Bounds on the spread of a 8a₁ hole in hydrogen selenide

Hydrogen selenide, H₂Se, lies in the yz plane, with z pointing from Se along the bisector of its two equal bonds. It has Se–H = 1.48 Å and ∠HSeH = 91°. Ĥ is the Coulomb Hamiltonian of 8 electrons (28 more are frozen) in 9 orbitals: 8a₁² 4b₂² 9a₁² 4b₁² of Hartree–Fock (RHF) in cc-pVDZ, and the span of their 5 most occupied MP2 natural virtuals. Its rounded integrals define a finite-basis problem, not the continuum one. Energies are in eV, with totals counted from E(RHF) = −2400.971 Eh. The Fock levels are 8a₁ −25.16 (77% on Se), 4b₂ −14.90 (53% on H), 9a₁ −12.89 (76% on Se), 4b₁ −9.67 (100% on Se), 5b₂ 7.49 (54% on Se), 10a₁ 10.83 (51% on H), 11a₁ 17.67, 2a₂ 18.98 and 5b₁ 19.03. Percentages are uncertified weights of orbitals on sets of like atoms and, below, of vectors in excitations i → a of the RHF determinant (only the largest are listed).

ψ is the lowest of 1380 ¹A₁ states (in C₂v). An electron is suddenly removed from 8a₁. Bound the probability F(t) that the ion is left less than t above ψ, from k Lanczos steps on the normalized hole state. Their diagonal and off-diagonal elements a_k and b_k are fixed by its first 2k energy moments (ψ comes from an untimed, verified diagonalization). Bounds are rounded outwards. Widths are taken from the printed bounds; other table entries, intermediate steps and diagnostics use unrounded values.

The 8a₁ spin orbital has occupation 0.9970, and its hole spreads over 1536 ²A₁ states with mean a₁ = 25.201, against Koopmans' 25.16. The variance, b₁² = 4.929², is 23% 4b₂ 9a₁ → 5b₂, 17% 4b₂ 4b₁ → 2a₂ and 16% 9a₁ 4b₁ → 5b₁. By Cantelli, F(17) ≤ 4.929²/(4.929² + 8.201²) ≈ 0.266 and F(41) ≥ 15.799²/(4.929² + 15.799²) ≈ 0.911.

With a₂ = 33.053 and b₂ = 10.382, the orthonormal polynomials at t = 29 are p₁ = 3.799/4.929 = 0.7707 and p₂ = (−4.053×0.7707 − 4.929)/10.382 = −0.7756. So a line at 29 can hold at most 1/(1 + 0.7707² + 0.7756²) ≈ 0.456. It does so when the Lanczos matrix is extended to 3×3 with the diagonal element 29 − 10.382×0.7707/(−0.7756) ≈ 39.3, which gives the rounded weights 0.5262 at 21.1, 0.4555 at 29 and 0.0183 at 47.4. By the Chebyshev–Markov–Stieltjes inequalities, its weight below t, without and with that line, encloses the true one: F(29) is in [0.526, 0.982]. No gap is needed.

The chain goes on with (a, b) = (57.1, 18.5), (51.3, 23.1), …, and 32 steps take 130 ms. The table bounds F(t), and its last row the most that any cell of a fine partition of the energy axis can hold:
t | k = 1 | k = 2 | k = 4 | k = 8 | k = 16 | k = 32
17 | [0, 0.266] | [0, 0.123] | [0, 0.029] | [0, 0.013] | [0, 0.001] | [0, 0.001]
21 | [0, 0.580] | [0, 0.503] | [0, 0.427] | [0, 0.405] | [0.013, 0.350] | [0.270, 0.271]
23 | [0, 0.834] | [0, 0.833] | [0.065, 0.758] | [0.131, 0.714] | [0.270, 0.616] | [0.279, 0.613]
25 | [0, 0.999] | [0.098, 0.934] | [0.353, 0.824] | [0.394, 0.800] | [0.515, 0.712] | [0.612, 0.614]
27 | [0.117, 1] | [0.340, 0.964] | [0.502, 0.886] | [0.544, 0.860] | [0.608, 0.827] | [0.635, 0.720]
29 | [0.372, 1] | [0.526, 0.982] | [0.587, 0.949] | [0.641, 0.911] | [0.739, 0.864] | [0.830, 0.839]
33 | [0.714, 1] | [0.731, 1] | [0.755, 0.997] | [0.787, 0.987] | [0.832, 0.937] | [0.842, 0.897]
41 | [0.911, 1] | [0.934, 1] | [0.963, 1] | [0.981, 0.999] | [0.991, 0.999] | [0.995, 0.998]
any one line | ≤ 1 | ≤ 0.89 | ≤ 0.72 | ≤ 0.62 | ≤ 0.36 | ≤ 0.35

Diagonalization (uncertified) finds the main lines 0.27 at 20.69 (56% 4b₁² → 10a₁), 0.34 at 23.00 (33% 8a₁ hole), 0.18 at 27.31 (54% 4b₂ 9a₁ → 5b₂) and 0.083 at 34.35 (31% 4b₂ 4b₁ → 2a₂). The widest interval left, at t = 23, is 0.003 eV from the line at 23.00. At k = 16, the moments prove that no state of the ion holds half of the 8a₁ hole, so the orbital picture fails for it.

For each hole, the same bounds on F at a window's two ends bound the weight in it:
hole | occupation | a₁ | b₁ | k | heaviest Ritz line | window | weight in it
8a₁ | 0.997 | 25.20 | 4.93 | 32 | 0.341 at 23.00 | 21 to 25 | [0.341, 0.343]
4b₂ | 0.983 | 15.49 | 4.56 | 32 | 0.959 at 14.68 | 13 to 17 | [0.959, 0.960]
9a₁ | 0.982 | 13.51 | 4.72 | 32 | 0.969 at 12.71 | 11 to 15 | [0.968, 0.969]
4b₁ | 0.987 | 10.11 | 3.87 | 32 | 0.980 at 9.60 | 8 to 12 | [0.980, 0.981]